Choosing N-representability conditions beyond P, Q and G: 8 electrons in 8 orbitals of the triplet [AlH2][SiH]

The triplet AlH₃Si (SMILES [AlH2][SiH]). Bond lengths in Å: Al–Si 2.36; Al–H3, Al–H4 1.58. We keep 8 electrons in 8 localized ROHF/6-31G* orbitals of the triplet, and freeze the other 22. Filled in the mean field: 1 = σ(Al–Si), 2 = σ(Al–H3), 3 = σ(Al–H4). Half filled: 4 = sp(Si), 5 = p(Si). Empty: 6 = σ*(Al–Si), 7 = σ*(Al–H3), 8 = σ*(Al–H4).

H = Σ h_pq E_pq + ½ Σ (pq|rs)(E_pq E_rs − δ_qr E_ps), where E_pq = a_p†a_q + b_p†b_q, and a and b annihilate up and down electrons. Our bounds are for this finite model, defined by these rounded integrals, with h_pq = h_qp, (pq|rs) = (qp|rs) = (rs|pq) and all others zero. Repulsion integrals under 15 were replaced by their mean field. All energies are in millihartree.
h11 = −2468, h22 = −2251, h33 = −2251, h44 = −1882, h55 = −1847, h66 = −1854, h77 = −1714, h88 = −1714, h12 = −40, h13 = −40, h14 = 71, h16 = 7, h17 = −52, h18 = −52, h23 = −60, h24 = −14, h25 = −21, h26 = −64, h27 = −6, h28 = −66, h34 = −14, h35 = 21, h36 = −64, h37 = −66, h38 = −6, h46 = 148, h47 = 50, h48 = 50, h57 = 42, h58 = −42, h67 = −39, h68 = −39, h78 = −2
(11|11) = 459, (11|22) = 212, (11|33) = 212, (11|44) = 322, (11|55) = 329, (11|66) = 354, (11|77) = 237, (11|88) = 237, (22|22) = 545, (22|33) = 244, (22|44) = 157, (22|55) = 162, (22|66) = 235, (22|77) = 456, (22|88) = 263, (33|33) = 545, (33|44) = 157, (33|55) = 162, (33|66) = 235, (33|77) = 263, (33|88) = 456, (44|44) = 383, (44|55) = 317, (44|66) = 274, (44|77) = 177, (44|88) = 177, (55|55) = 345, (55|66) = 273, (55|77) = 182, (55|88) = 182, (66|66) = 314, (66|77) = 248, (66|88) = 248, (77|77) = 423, (77|88) = 273, (88|88) = 423
(14|14) = 47, (15|15) = 48, (16|16) = 58, (27|27) = 108, (28|28) = 15, (37|37) = 15, (38|38) = 108, (45|45) = 30, (46|46) = 26, (67|67) = 17, (68|68) = 17, (78|78) = 21
(11|14) = −26, (11|16) = −47, (11|26) = 25, (11|27) = 26, (11|36) = 25, (11|38) = 26, (11|46) = −19, (11|78) = −26, (22|14) = −26, (22|16) = 32, (22|17) = 26, (22|24) = 20, (22|25) = 27, (22|27) = −100, (22|37) = 33, (22|38) = 27, (22|46) = −32, (22|47) = −23, (22|57) = −32, (22|67) = 17, (22|68) = −29, (22|78) = 35, (33|14) = −26, (33|16) = 32, (33|18) = 26, (33|27) = 27, (33|28) = 33, (33|34) = 20, (33|35) = −27, (33|38) = −100, (33|46) = −32, (33|48) = −23, (33|58) = 32, (33|67) = −29, (33|68) = 17, (33|78) = 35, (44|14) = 40, (44|16) = −42, (44|46) = 21, (44|57) = 25, (44|58) = −25, (44|78) = −20, (55|14) = 18, (55|16) = −52, (55|26) = 15, (55|36) = 15, (55|57) = 26, (55|58) = −26, (55|78) = −23, (66|14) = −22, (66|16) = −17, (66|26) = 15, (66|27) = 23, (66|36) = 15, (66|38) = 23, (77|14) = −26, (77|16) = 29, (77|17) = 18, (77|25) = 18, (77|27) = −83, (77|37) = 22, (77|38) = 24, (77|46) = −30, (77|47) = −17, (77|57) = −28, (77|68) = −15, (77|78) = 25, (88|14) = −26, (88|16) = 29, (88|18) = 18, (88|27) = 24, (88|28) = 22, (88|35) = −18, (88|38) = −83, (88|46) = −30, (88|48) = −17, (88|58) = 28, (88|67) = −15, (88|78) = 25
(14|16) = −15, (15|45) = 19, (15|56) = −15, (16|46) = −15

How cheaply can we bound the energy E of the lowest triplet to within 0.7? The variational 2-RDM (two-electron reduced density matrix) lower bound, or bootstrap, is a semidefinite program. Its unknowns are the one- and two-body moments (expectation values), and it minimizes ⟨H⟩ under conditions that the true state meets. The moments that it finds, the minimizer, need not be those of any state. They can be taken real, and averaged over spin rotations. For an open shell, averaging over rotations makes the program smaller but the bound weaker. We start with the sum rules ⟨N⟩ = 8, ⟨E_pq N⟩ = 8⟨E_pq⟩ and ⟨S²⟩ = 2, and with ⟨O†O⟩ ≥ 0 for every O that removes two electrons (the P condition), adds two (Q) or moves one (G). At each step we try further conditions, going on to larger ones, up to a limit, if none gains much. We shortlist them by their results, and from that list keep the cheapest that meets the target, or else the cheapest that gains at least half as much as the best.

For orbital 1, say, α1 = a1†a1, β1 = b1†b1, α1′ = 1 − α1, n1 = E11, m1 = 2 − n1, q1 = n1 − 1, S1 is its spin, and s1 and d1 project on single and double occupation. A configuration lists the number of electrons in each orbital. The upper bound comes from a truncated configuration-interaction (CI) trial state, here CISD (up to two electrons moved from 22211000), at −10703.20. Its main configurations, with their weights rounded down, are 22211000 97.5%, 20211020 0.83%, 22011002 0.83%, 02211200 0.28%, 12211100 0.14%, 22112000 0.05%. We build several such states with the help of full CI, which is affordable here, and pick one with a small error. Full CI also guides the search, by showing how much is left to gain. Numbers are computed in floating point unless they are called proved. Proved bounds are rounded outwards. Unproved energies and gains can be off by 1 in their last digit, as we round them so that they add up. Working uses the printed numbers, an expectation value given without working uses the unrounded moments, and a 0 may be a small number rounded.

Step 1. P, Q and G give −10708.40, which leaves a gap of 5.20. We show a few of the moments, rounded, in units of 10⁻⁴. We mostly pick ones that differ a lot from the trial state's, or that a test below depends on.
moment | meaning | trial state | minimizer
s4 | sp(Si) singly occupied | 9983 | 9812
s5 | p(Si) singly occupied | 9987 | 9800
m2n7 | holes in σ(Al–H3) times electrons in σ*(Al–H3) | 339 | 444
S2·S4 | spin correlation of σ(Al–H3) and sp(Si) | 1 | 50
S3·S4 | spin correlation of σ(Al–H4) and sp(Si) | 1 | 50
E72² | a pair from σ(Al–H3) to σ*(Al–H3) | −1800 | −2033
E83² | a pair from σ(Al–H4) to σ*(Al–H4) | −1800 | −2033
Against the trial state, the minimizer changes the terms of H that move no electrons by +13.3. Among the others, it saves most on moving a pair from σ(Al–H3) to σ*(Al–H3) (−2.5), then a pair from σ(Al–H4) to σ*(Al–H4) (−2.5), then a pair from σ(Al–Si) to σ*(Al–Si) (−2.3).

Erdahl's T1 condition is ⟨O†O + OO†⟩ ≥ 0 for any sum O of products of three annihilators. The three-body terms cancel. T2 is like T1, but for products of a creator followed by two annihilators. The negative eigenvalues of the whole T1 matrix, over spin orbitals, add up to −3276 in those units, with most weight on products of the orbitals 257 (5%), 358 (5%), 156 (5%) and 247 (4%). Those of T2 add up to −12871, led by 7†26 (2%), 8†36 (2%), 6†16 (2%) and 6†56 (2%).

To find the numbered tests, we scan thousands of simple inequalities at the minimizer, and pick a few that it breaks, favouring short ones with a large estimated gain.

(1) While sp(Si) holds one electron, the other orbitals have spin ½ or 3/2, to make 1 in all. Then S4·S = ½(S² + S4² − (S − S4)²) is 1 or −½. So S4·S ≤ s4.
⟨S4·S⟩ = ⟨¾ s4 + S1·S4 + S2·S4 + S3·S4 + S4·S5 + S4·S6 + S4·S7 + S4·S8⟩ = ¾(9812) + 22 + 50 + 50 + 2439 + 9 + 26 + 26 = 9981
⟨s4 − S4·S⟩ = 9812 − 9981 = −169, which is impossible. The trial state gives 0.1.

(2) X = β4 + α7 − α2′ takes integer values, so X(X − 1) ≥ 0.
⟨½X(X − 1)⟩ = ⟨α2′ − α2′β4 − α2′α7 + β4α7⟩ = 132 − 85 − 111 + 47 = −17, which is impossible. The trial state gives 2.5.

Braces limit O to some orbitals. Three sets in braces give the orbitals for each of O's three factors. Doublet or quartet limits O to that spin. We can ask that a few orbitals have a positive reduced density matrix, with only the electron numbers and spins that the other orbitals can complete. Its higher moments are new unknowns, shared with any other condition on those orbitals.
A condition's cost is its number of Lagrange multipliers: one for an equation or inequality, and r(r + 1)/2 for each spin block with r rows, which makes 6304 for P, Q and G. Its least eigenvalue is that of its matrix at the current minimizer, in the moments' units, with a row for each distinct product of operators. Its gain is the rise in the bound when we add it and solve again. A density matrix has a row for each allowed state. Higher moments are chosen to make the least eigenvalue as large as possible, even where kept conditions share them.
To search for good orbitals for a type of condition, we estimate the gains of many choices, solve with up to three of the most promising, and list the best. Other candidates may just take the orbitals of a numbered test. In all we solve with 12 conditions, and list 8.
condition | cost | least eigenvalue | gain
(1) alone | 1 | – | 0.30
(2) alone | 1 | – | 0.06
(1) for every choice of orbitals | 8 | – | 0.59
density matrix of {2,4,7} | 105 | −5.4 | 0.16
T2 on {3,4,6} | 423 | −56 | 0.16
quartet T2 on {7,8}†{2,5,6,7,8}{3,5,6,7,8} | 465 | −52 | 0.60
T1 on {3,4,5,7,8} | 875 | −66 | 0.63
T2 on {4,5,7,8}†{2,3}{6,7,8} | 1476 | −53 | 0.90
We keep (1) for every choice of orbitals, and the gap falls to 4.61.

Step 2.
moment | meaning | trial state | minimizer
d7 | σ*(Al–H3) doubly occupied | 84 | 106
m2n6 | holes in σ(Al–H3) times electrons in σ*(Al–Si) | 3 | 199
m3n6 | holes in σ(Al–H4) times electrons in σ*(Al–Si) | 3 | 199
S4·S8 | spin correlation of sp(Si) and σ*(Al–H4) | 0 | 20
E61² | a pair from σ(Al–Si) to σ*(Al–Si) | −1051 | −1419

The negative eigenvalues of T1 add up to −3022, led by 156 (4%), 257 (4%), 358 (4%) and 247 (4%). Those of T2 add up to −12764, led by 7†26 (2%), 8†36 (2%), 6†16 (2%) and 6†56 (1%).

(3) The spin of sp(Si) can couple to σ*(Al–H4) only while that holds one electron, and S4·S8 is −¾ in a singlet and ¼ in a triplet. So S4·S8 ≤ ¼ s8.
⟨¼ s8 − S4·S8⟩ = ¼(8) − 20 = −18, which is impossible. The trial state gives 0.8.

(4) X = α4 + β7 + β8 − α7 − α8 takes integer values, so X(X − 1) ≥ 0.
⟨½X(X − 1)⟩ = ⟨α7 + α8 − α4α7 + α4β7 − α4α8 + α4β8 − α7β7 + α7α8 − β7α8 − α7β8 + β7β8 − α8β8⟩ = 110 + 110 − 59 + 46 − 59 + 46 − 106 + 27 − 27 − 27 + 27 − 106 = −18, which is impossible. The trial state gives 3.4. Mixing in 18/21.4 ≈ 84% of the trial state would repair it, so alone it can close at most that much of the gap.

Three-positivity is ⟨O†O⟩ ≥ 0 for every O with terms of degree one and three, with the three-body moments as new unknowns.
We solve with 14 conditions, and list 9.
condition | cost | least eigenvalue | gain
(4) alone | 1 | – | 0.04
density matrix of {4,8} | 15 | −9.1 | 0.03
density matrix of {4,7,8} | 105 | −3.8 | 0.08
T2 on {1,5,6} | 423 | −38 | 0.38
T1 on {1,4,5,6,8} | 875 | −32 | 0.84
density matrix of {1,4,5,6} | 943 | −0.87 | 0.97
three-positivity on {1,5,6} | 1094 | −30 | 0.38
T2 on {4,5,7,8}†{2,3}{6,7,8} | 1476 | −41 | 0.57
T2 on {5,6,7,8}†{2,3}{6,7,8} | 1476 | −36 | 0.74
We keep T1 on {1,4,5,6,8}, and the gap falls to 3.77.

Step 3.
moment | meaning | trial state | minimizer
d7 | σ*(Al–H3) doubly occupied | 84 | 106
m2n6 | holes in σ(Al–H3) times electrons in σ*(Al–Si) | 3 | 191
n6n7 | electrons in σ*(Al–Si) times electrons in σ*(Al–H3) | 1 | 173
S4·S7 | spin correlation of sp(Si) and σ*(Al–H3) | 0 | 24
E72² | a pair from σ(Al–H3) to σ*(Al–H3) | −1800 | −1989

The negative eigenvalues of T1 add up to −2345, led by 358 (5%), 257 (5%), 247 (5%) and 237 (4%). Those of T2 add up to −10345, led by 7†26 (2%), 8†36 (2%), 7†38 (1%) and 2†17 (1%).

(5) W = S6·S7 − 3 S4·S7 vanishes unless σ*(Al–H3) has an unpaired electron. If only orbital 6 has one too, W ≥ −¾, and if only 4 has, W ≥ −¾. If both have, W is −½ in the quartet and ½ ± ½√13 in the doublets. So, rounding down, W ≥ −(11/8) s7.
⟨(11/8) s7 + S6·S7 − 3 S4·S7⟩ = (11/8)(8) + (−1) − 3(24) = −62, which is impossible. The trial state gives 3.5.

We solve with 12 conditions, and list 7.
condition | cost | least eigenvalue | gain
(5) alone | 1 | – | 0.03
T2 on {6,7,8} | 423 | −23 | 0.18
T1 on {2,3,6,7,8} | 875 | −33 | 0.53
density matrix of {1,4,5,6} | 943 | −0.29 | 0.24
density matrix of {2,6,7,8} | 943 | −1.3 | 0.82
three-positivity on {4,5,7} | 1094 | −25 | 0.23
T2 on {5,6,7,8}†{2,3}{6,7,8} | 1476 | −27 | 0.54
We keep T1 on {2,3,6,7,8}, and the gap falls to 3.24.

Step 4.
moment | meaning | trial state | minimizer
d7 | σ*(Al–H3) doubly occupied | 84 | 101
m1m2 | holes in σ(Al–Si) times holes in σ(Al–H3) | 1 | 131
m2n6 | holes in σ(Al–H3) times electrons in σ*(Al–Si) | 3 | 142
m2n7 | holes in σ(Al–H3) times electrons in σ*(Al–H3) | 339 | 412
E72² | a pair from σ(Al–H3) to σ*(Al–H3) | −1800 | −1962
Against the trial state, the minimizer changes the terms of H that move no electrons by +9.6. Among the others, it saves most on moving a pair from σ(Al–H3) to σ*(Al–H3) (−1.7), then a pair from σ(Al–H4) to σ*(Al–H4) (−1.6), then a pair from σ(Al–Si) to σ*(Al–Si) (−1.4).

The negative eigenvalues of T1 add up to −1744, led by 358 (7%), 257 (6%), 247 (6%) and 348 (5%). Those of T2 add up to −7612, led by 7†57 (2%), 5†27 (2%), 8†58 (2%) and 5†38 (2%).

(6) W = S5·S7 − S4·S7 vanishes unless σ*(Al–H3) has an unpaired electron. If only orbital 5 has one too, W ≥ −¾, and if only 4 has, W ≥ −¼. If both have, W is 0 in the quartet and ±½√3 in the doublets. So, rounding down, W ≥ −⅞ s7.
⟨⅞ s7 + S5·S7 − S4·S7⟩ = ⅞(12) + (−20) − 22 = −31.5, which is impossible. The trial state gives 2.8.

(7) This tests the spins and occupations of σ(Al–H3), sp(Si) and σ*(Al–H3) with the T1 operators u = a2a4b7, v = a2b4a7, w = b2a5a7 and x = a2a7b7, writing (u,v) for ⟨u†v + vu†⟩.
(u,u) = ⟨α2α4β7 + α2′α4′β7′⟩ = ⟨α2′ − α2′α4 − α2′β7 + α4β7⟩ = 125 − 74 − 103 + 48 = −4, which is already impossible
(v,v) = ⟨α2β4α7 + α2′β4′α7′⟩ = ⟨α2′ − α2′β4 − α2′α7 + β4α7⟩ = 125 − 64 − 103 + 48 = 6
(w,w) = ⟨β2α5α7 + β2′α5′α7′⟩ = ⟨β2′ − β2′α5 − β2′α7 + α5α7⟩ = 125 − 76 − 103 + 46 = −8, which is already impossible
(x,x) = ⟨α2α7β7 + α2′α7′β7′⟩ = ⟨α2′ − α2′α7 − α2′β7 + α7β7⟩ = 125 − 103 − 103 + 101 = 20
(u,v) = ⟨−a4†b7†b4a7⟩ = 15
(u,w) = 0
(u,x) = ⟨−a7†a4α2′ + a7†a4β7⟩ = −(−10) + (−2) = 8
(v,w) = ⟨−a5†b2†b4a2⟩ = −15
(v,x) = ⟨b7†b4α2′ − b7†b4α7⟩ = −8 − (−2) = −6
(w,x) = ⟨a2†b7†b2a5⟩ = 0
For O = 2u − 2v − 2w − x, (O,O) = 4(−4) + 4(6) + 4(−8) + 20 − 8(15) − 8(0) − 4(8) + 8(−15) + 4(−6) + 4(0) = −300, which is impossible. The trial state gives 28.6.

We solve with 21 conditions, and list 12. From a long list like this one we also drop some at random, but never the best of all.
condition | cost | least eigenvalue | gain
(6) alone | 1 | – | 0.02
(7) alone | 1 | – | 0.05
(7) with any coefficients | 10 | −24 | 0.05
T2 on {2,5,7} | 423 | −27 | 0.08
T1 on {2,4,5,7,8} | 875 | −46 | 0.33
density matrix of {4,5,7,8} | 943 | −1.0 | 0.44
T2 on {5,7,8}†{4,6,7}{4,6,7,8} | 1206 | −39 | 0.23
density matrices of {1,4,5,7} and {4,5,7,8} | 1886 | −1.0 | 0.51
T1 on {2,3,4,5,7,8} | 2695 | −51 | 0.66
T1 on {2,3,4,8}{4,5,7,8}{5,6,7,8} | 3361 | −52 | 0.63
T1 on {2,3,4,5,6,7,8} | 6958 | −56 | 1.07
T2 on {4,6,7,8}†{2,5,7,8}{2,4,5,6,7} | 9346 | −46 | 0.60
We keep T1 on {2,3,4,5,7,8}, and the gap falls to 2.58.

Step 5.
moment | meaning | trial state | minimizer
m1m2 | holes in σ(Al–Si) times holes in σ(Al–H3) | 1 | 134
m2n6 | holes in σ(Al–H3) times electrons in σ*(Al–Si) | 3 | 134
E61² | a pair from σ(Al–Si) to σ*(Al–Si) | −1051 | −1289
E62q4 | an electron from σ(Al–H3) to σ*(Al–Si), times excess electrons in sp(Si) | 0 | 29
E63q4 | an electron from σ(Al–H4) to σ*(Al–Si), times excess electrons in sp(Si) | 0 | 28

The negative eigenvalues of T1 add up to −1143, led by 267 (6%), 156 (6%), 368 (6%) and 127 (4%). Those of T2 add up to −5404, led by 6†16 (2%), 6†27 (2%), 2†17 (2%) and 6†38 (2%).

(8) This tests the amplitude for moving an electron from σ(Al–H3) to σ*(Al–Si) with the T1 operators u = a4b4a6, v = a1b1a6, w = a2a4b4 and x = a3a4b4.
(u,u) = ⟨α4β4α6 + α4′β4′α6′⟩ = ⟨1 − α4 − β4 − α6 + α4β4 + α4α6 + β4α6⟩ = 8
(v,v) = ⟨α1β1α6 + α1′β1′α6′⟩ = ⟨α6 + α1′β1′ − α1′α6 − β1′α6⟩ = 10
(w,w) = ⟨α2α4β4 + α2′α4′β4′⟩ = ⟨α2′ − α2′α4 − α2′β4 + α4β4⟩ = 18
(x,x) = ⟨α3α4β4 + α3′α4′β4′⟩ = ⟨α3′ − α3′α4 − α3′β4 + α4β4⟩ = 23
(u,v) = ⟨a4†b4†b1a1⟩ = −6
(u,w) = ⟨−a6†a2 + a6†a2α4 + a6†a2β4⟩ = 14
(u,x) = ⟨−a6†a3 + a6†a3α4 + a6†a3β4⟩ = 14
(v,w) = 0
(v,x) = 0
(w,x) = ⟨−a3†a2 + a3†a2α4 + a3†a2β4⟩ = 1
For O = 2u + v − w − x, (O,O) = 4(8) + 10 + 18 + 23 + 4(−6) − 4(14) − 4(14) − 2(0) − 2(0) + 2(1) = −51, which is impossible. The trial state gives 22.7. So alone it can close at most 51/73.7 ≈ 69% of the gap.

We solve with 11 conditions, and list 9.
condition | cost | least eigenvalue | gain
(8) alone | 1 | – | 0.02
(8) with any coefficients | 10 | −7.6 | 0.02
density matrix of {3,6,7,8} | 943 | −0.90 | 0.46
T1 on {2,3,4,5,6,7,8} | 6958 | −19 | 0.41
T1 on {1,2,3,4,6,7,8} | 6958 | −38 | 0.60
quartet T2 on {1,2,3,4,6,7,8}†{1,3,5,6,7,8}{2,3,5,6,7,8} | 10878 | −23 | 0.39
all of T1 | 15792 | −42 | 1.10
quartet T2 | 25200 | −27 | 0.62
T2 on {1,2,3,4,7,8}†{2,3,6,7,8}{1,2,3,6,7,8} | 26250 | −47 | 0.78
We keep T1 on {1,2,3,4,6,7,8}, and the gap falls to 1.98.

Step 6.
moment | meaning | trial state | minimizer
m1m2 | holes in σ(Al–Si) times holes in σ(Al–H3) | 1 | 103
m1m3 | holes in σ(Al–Si) times holes in σ(Al–H4) | 1 | 101
m3n6 | holes in σ(Al–H4) times electrons in σ*(Al–Si) | 3 | 105
E61² | a pair from σ(Al–Si) to σ*(Al–Si) | −1051 | −1240
E72² | a pair from σ(Al–H3) to σ*(Al–H3) | −1800 | −1891

The negative eigenvalues of T1 add up to −484, led by 156 (14%), 267 (7%), 368 (7%) and 257 (5%). Those of T2 add up to −2428, led by 6†56 (3%), 5†27 (2%), 5†16 (2%) and 1†15 (2%).

We solve with 8 conditions, and list 7.
condition | cost | least eigenvalue | gain
density matrix of {3,6,7,8} | 943 | −0.49 | 0.26
density matrices of {1,3,7,8} and {3,6,7,8} | 1886 | −0.49 | 0.29
T2 on {1,2,3,7,8} | 9150 | −19 | 0.21
all of T1 | 15792 | −20 | 0.50
T2 on {1,3,4,6,7,8}†{3,5,7,8}{1,3,5,6,8} | 20961 | −22 | 0.34
quartet T2 | 25200 | −18 | 0.22
T2 on {1,2,3,6,7,8} | 27531 | −24 | 0.42
We keep the density matrix of {3,6,7,8}, and the gap falls to 1.72.

Step 7.
moment | meaning | trial state | minimizer
m1m2 | holes in σ(Al–Si) times holes in σ(Al–H3) | 1 | 115
m1n7 | holes in σ(Al–Si) times electrons in σ*(Al–H3) | 1 | 102
m2n6 | holes in σ(Al–H3) times electrons in σ*(Al–Si) | 3 | 111
E61² | a pair from σ(Al–Si) to σ*(Al–Si) | −1051 | −1202
E72² | a pair from σ(Al–H3) to σ*(Al–H3) | −1800 | −1882
Against the trial state, the minimizer changes the terms of H that move no electrons by +5.63. Among the others, it saves most on moving a pair from σ(Al–H3) to σ*(Al–H3) (−0.89), then a pair from σ(Al–Si) to σ*(Al–Si) (−0.87), then a pair from σ(Al–H4) to σ*(Al–H4) (−0.87).

The negative eigenvalues of T1 add up to −435, led by 156 (14%), 368 (8%), 247 (5%) and 267 (5%). Those of T2 add up to −2048, led by 6†56 (3%), 5†27 (2%), 5†16 (2%) and 1†15 (2%).

condition | cost | least eigenvalue | gain
all of T1 | 15792 | −18 | 0.47
quartet T2 | 25200 | −13 | 0.18
T2 on {1,2,3,4,6,7}†{2,5,6,7,8}{1,2,3,4,5,7} | 57411 | −30 | 0.52
We keep all of T1, and the gap falls to 1.25.

Step 8.
moment | meaning | trial state | minimizer
m1m2 | holes in σ(Al–Si) times holes in σ(Al–H3) | 1 | 100
m1n7 | holes in σ(Al–Si) times electrons in σ*(Al–H3) | 1 | 89
m2n6 | holes in σ(Al–H3) times electrons in σ*(Al–Si) | 3 | 102
E72² | a pair from σ(Al–H3) to σ*(Al–H3) | −1800 | −1875
E83² | a pair from σ(Al–H4) to σ*(Al–H4) | −1800 | −1874

The negative eigenvalues of T2 add up to −485, led by 7†27 (8%), 2†27 (4%), 8†38 (3%) and 7†77 (3%).

condition | cost | least eigenvalue | gain
quartet T2 on {1,2,3,4,5,6,7,8}†{1,3,5,6,7,8}{2,3,5,6,7,8} | 14196 | −1.8 | 0.03
T2 on {1,2,3,5,6,7,8}†{2,7}{1,2,3,4,5,6,7} | 17199 | −24 | 0.18
T2 on {1,2,3,4,6,7}†{2,5,6,7,8}{1,2,3,4,5,7} | 57411 | −25 | 0.25
We keep T2 on {1,2,3,5,6,7,8}†{2,7}{1,2,3,4,5,6,7}, and the gap falls to 1.07.

We stop here, at our limit of eight steps.

T2′ extends T2 by letting each of its two squares add its own single annihilators, on any of the same orbitals, to O.
These eight additions cost 45345, and fall short of the target. Leaving out each addition in turn would lose 0.02, 0.00, 0.00, 0.00, 0.00, 0.20, 0.37 and 0.18. For comparison, P, Q and G would leave 1.48 with all of T1 at a cost of 15792, or 0.48 with all of T2′ at a cost of 164856.

For the member of the multiplet with Sz = S, which S₊ annihilates, instead of the average over rotations, P, Q and G alone would cost 18200 and leave an energy gap of 2.24.

For the conditions that we kept, the Lagrange multipliers write H as a constant plus terms with nonnegative expectation values (a sum-of-squares certificate, too long to print). Rounding them and the trial state, checking in exact arithmetic and rounding the result outwards proves −10704.28 ≤ E ≤ −10703.19.
Evaluating the certificate in the trial state shows where the remaining gap is, rounded so as to add up: 0.08 in P, 0.05 in Q, 0.42 in G, 0.01 in (1) for every choice of orbitals, 0.07 in the density matrix of {3,6,7,8}, 0.28 in all of T1 and 0.16 in T2 on {1,2,3,5,6,7,8}†{2,7}{1,2,3,4,5,6,7}. The other conditions have under 0.01 each. Full CI gives −10703.62, so 0.42 of the gap is the trial state's own error.